A moment hierarchy for spins 7/2 on a rhombic triacontahedron

All 32 sites have spin s = 7/2. H = Σ J Sᵢ·Sⱼ over 60 bonds:
J = 1 on the path 1–2–…–13, the path 14–15–…–18, the path 19–20–…–23, 1–4, 1–26, 2–9, 2–14, 2–25, 3–8, 4–7, 4–30, 5–29, 6–13, 6–23, 6–31, 8–11, 8–13, 10–14, 10–16, 10–18, 12–18, 12–23, 12–24, 15–19, 15–25, 15–27, 17–19, 17–21, 17–24, 20–27, 20–28, 20–32, 22–24, 22–31, 22–32, 25–26, 26–27, 26–28, 26–30, 28–29, 29–30, 29–31, 29–32
It has 7.9×10²⁸ states and 120 site symmetries. Enclose its ground-state energy E₀.

Bounds are rounded outwards (lower ones down, upper ones up). Gaps and percentages come from the printed bounds.

Luttinger–Tisza. As a matrix, J + diag(μ) ⪰ 0 for μ = 3 on {1,3,5,7,9,11,13,14,16,18,19,21,23,24,25,27,28,30,31,32} and 5 on {2,4,6,8,10,12,15,17,20,22,26,29}. Then H + ½Σ μSᵢ² is a sum of squares, and E₀ ≥ −½Σ μ s(s+1) = −½(20×3×15.75 + 12×5×15.75) ≥ −945.00. With s² instead, unentangled states have ⟨H⟩ ≥ −735.00.

Or split H into solvable pieces and their symmetry images, and add up the minima. S(A) sums the spins on the sites A:
  S₂·S(1,3,9,14,25) ≥ −(7/2)×(35/2 + 1) = −64.75 [12 images]
So E₀ ≥ −12×64.75 = −777. Luttinger–Tisza's optimum would make S₂·S(1,3,9,14,25) ≈ −79, below its minimum.

Matrix-product states of spin 28 keeping 10, 30, 100 and 300 multiplets (520 s) certify E₀ ≤ −760.55, −765.78, −767.84 and −768.39. From below, minimize ⟨H⟩ over moments that obey ⟨O†O⟩ ≥ 0 for O in a growing span of operators, and two commutator conditions that any ground state meets. Quadratics are Sᵢ·Sⱼ, Sᵢ×Sⱼ and the symmetric traceless tensors SᵢᵃSⱼᵇ (also with i = j). Gaps are relative to the best trial energy, −768.39:
  the identity and the 32 spins, which is Luttinger–Tisza with the best μ (12 moments, <0.1 s): E₀ ≥ −945.00, gap 23%
  + quadratics on the 60 bonds (104 moments, 0.2 s): E₀ ≥ −774.77, gap 0.83%
  + quadratics on 180 pairs within distance 2 (480 moments, 1 s): E₀ ≥ −769.53, gap 0.15%
  + quadratics on all 496 pairs (1221 moments, 19 s): E₀ ≥ −768.80, gap 0.053%
  + ⟨[H, Sᵢ·Sⱼ×Sₖ]⟩ = 0 (1221 moments, 18 s): no gain at this precision
  + ⟨[O†, [H, O]]⟩ ≥ 0 (1221 moments, 38 s): E₀ ≥ −768.77, gap 0.049%
  + Sᵢ(Sⱼ·Sₖ) and Sᵢ·Sⱼ×Sₖ on connected sites (3567 moments, 120 s): E₀ ≥ −768.55, gap 0.021%
So −24.018 ≤ E₀/32 ≤ −24.012. Entanglement gains at least −735 + 768.39 = 33.39, and the enclosure's width, 0.16, is 0.48% of that.

The quadratics gain 176.2 in reaching −768.80. That bound falls to −780.16 (6% of the gain lost) without Sᵢ·Sⱼ, falls to −900.24 (75% of the gain lost) without Sᵢ×Sⱼ and barely changes without the tensors.

Uncertified mean ⟨Sᵢ·Sⱼ⟩ in the last relaxation (trial state in brackets), for 430 of the 496 pairs:
  distance 1: −12.81 (−12.81) on 60 pairs like 1–2
  distance 2: 12.10 (12.10) on 30 pairs like 1–3, 11.93 (11.93) on 60 pairs like 1–5, 11.77 (11.78) on 30 pairs like 2–4
  distance 3: −11.61 (−11.62) on 60 pairs like 1–6, −11.71 (−11.72) on 60 pairs like 1–8
  distance 4: 11.73 (11.74) on 60 pairs like 1–11
  distance 5: −11.48 (−11.50) on 60 pairs like 1–12
  distance 6: 11.65 (11.67) on 10 pairs like 1–24
The pieces' gap of 1.1% arises as the trial state's unrounded correlations give S₂·S(1,3,9,14,25) ≈ −64.03 against −64.75.

With ⟨H⟩ at most the trial energy, quadratics and commutators certify that in any ground state ⟨Sᵢ·Sⱼ⟩, averaged over the 30 pairs like 1–3, is in [12.06, 12.11], out of [−15.75, 12.25]. Likewise 807.9 ≤ S(S+1) ≤ 815.9, so the total spin is 28. As no loop is frustrated, Lieb–Mattis agrees.